Free energy of the spin-½ transverse-field Ising ferromagnet on the hyperkagome lattice at T = 3/2

The infinite hyperkagome lattice has sites A to F in each cell (x,y,z). The bonds are A–B(1,0,0), A–C, A–D, A–F(0,0,−1), B–C, B–E, B–F(−1,0,−1), C–D, C–E, D–E(0,−1,0), D–F, E–F(0,1,0) and their translates, where a bare letter means cell 0. Each site has Pauli matrices X, Y, Z, and H is the sum of −XᵢXⱼ over bonds and −2 Zᵢ over sites. Bound f = −T ln tr e^(−H/T) per site.

Bounds are rounded outwards (lower ones down, upper ones up). Gaps and their scale Δ come from the printed numbers, and Δ is rounded up.

Cover the lattice with copies of a tile of N sites. The product of their Gibbs states gives Nf ≤ −T ln tr e^(−H_tile/T) + ⟨cut bonds⟩ (Gibbs–Bogoliubov). For a lower bound, put bonds related by H's symmetries in one class, and divide each coupling in the tile by the share of its class that the tiles keep. H is then the mean of that tiling's symmetric images, and as f is concave in H, Nf is at least the scaled tile's free energy.

The tile 1 = A, 2 = B, 3 = C, 4 = D, 5 = E, 6 = F has the trace e^(8.73) + e^(7.74) + e^(6.47) + e^(5.84) + e^(5.56) + … ≈ 10591, and the cut bonds average zero, so f ≤ −2.3169. Scaling 1–3, 2–3, 1–4, 3–4, 2–5, 3–5, 4–6 by 12/7 makes the trace e^(10.47) + e^(10.16) + e^(7.66) + e^(7.42) + e^(6.87) + … ≈ 67818, so f ≥ −2.7812.

Now order the sites by z, then y, then x, then letter. Give each a shield, a few earlier sites, and let h be its bonds to earlier sites plus its field. By strong subadditivity, f is at least the mean over sites of ⟨h⟩ − T[S(site and shield) − S(shield)]. Each term alone is at least −T ln λmax(R), where R is e^(−h/T) traced over the site.
A has the earlier neighbour F(0,0,−1), and R = 4.665. Its shield then grows by E(0,−1,0), A(−1,0,0), F(−1,0,−1).
B has the earlier neighbours A(−1,0,0), F(−1,0,−1), and R has eigenvalues 4.057 (×2), 6.742 (×2). Its shield then grows by A, E(0,−1,0).
C has the earlier neighbours B, A, and R has eigenvalues 4.057 (×2), 6.742 (×2). Its shield then grows by E(0,−1,0), F(0,1,−1).
D has the earlier neighbours C, A, E(0,−1,0), and R has eigenvalues 4.665 (×6), 11.15 (×2). Its shield then grows by F(−1,0,0).
E has the earlier neighbours C, B, and R has eigenvalues 4.057 (×2), 6.742 (×2). Its shield then grows by F(0,1,−1), F(−1,1,−1).
F has the earlier neighbours D, E(0,−1,0), and R has eigenvalues 4.057 (×2), 6.742 (×2). Its shield then grows by F(−1,0,0), F(−1,−1,0).
So −(1/4) ln(4.665 × 6.742 × 6.742 × 11.15 × 6.742 × 6.742) gives f ≥ −2.90. The Markov entropy decomposition instead minimizes that mean over density matrices that agree wherever their images under H's symmetries overlap, with shields grown to k sites. Its gap to the best tiling's f ≤ −2.3169 is given relative to Δ = 1.53, the most that the best lower bound lets f lie below −T ln 2.
k | unknown averages | f ≥ | gap/Δ | time
1 | 51 | −2.6268 | 20% | 0.4 s
2 | 61 | −2.6160 | 20% | 0.3 s
3 | 278 | −2.5849 | 18% | 1 s
4 | 1280 | −2.5663 | 16% | 7 s

These are some uncertified averages in the density matrices that attain those bounds, with a dash where none of them holds the sites.
average | k = 1 | k = 2 | k = 4
⟨XX⟩ on A, B(1,0,0) | 0.611 | 0.606 | 0.607
⟨Z⟩ on A | 0.582 | 0.580 | 0.577
⟨XX⟩ on A, E(0,−1,0) | 0.625 | 0.574 | 0.530
⟨XX⟩ on F(0,0,−1), E(0,−1,0) | – | 0.691 | 0.525
⟨XX⟩ on B, A | 0.689 | 0.692 | 0.532

With translations as the only lattice symmetry, k = 2 gives −2.6255. For comparison, the high-temperature series −T ln 2 − 3T⁻¹ − (2/3)T⁻² + (25/6)T⁻³ is no bound. It is set beside the bounds on f here.
T | k = 2 ≥ | tiles ≤ | series
6 | −4.698 | −4.584 | −4.658
3 | −3.081 | −2.873 | −2.999
3/2 | −2.616 | −2.316 | −2.101
3/4 | −2.554 | −2.201 | 4.171
3/8 | −2.557 | −2.184 | 66.012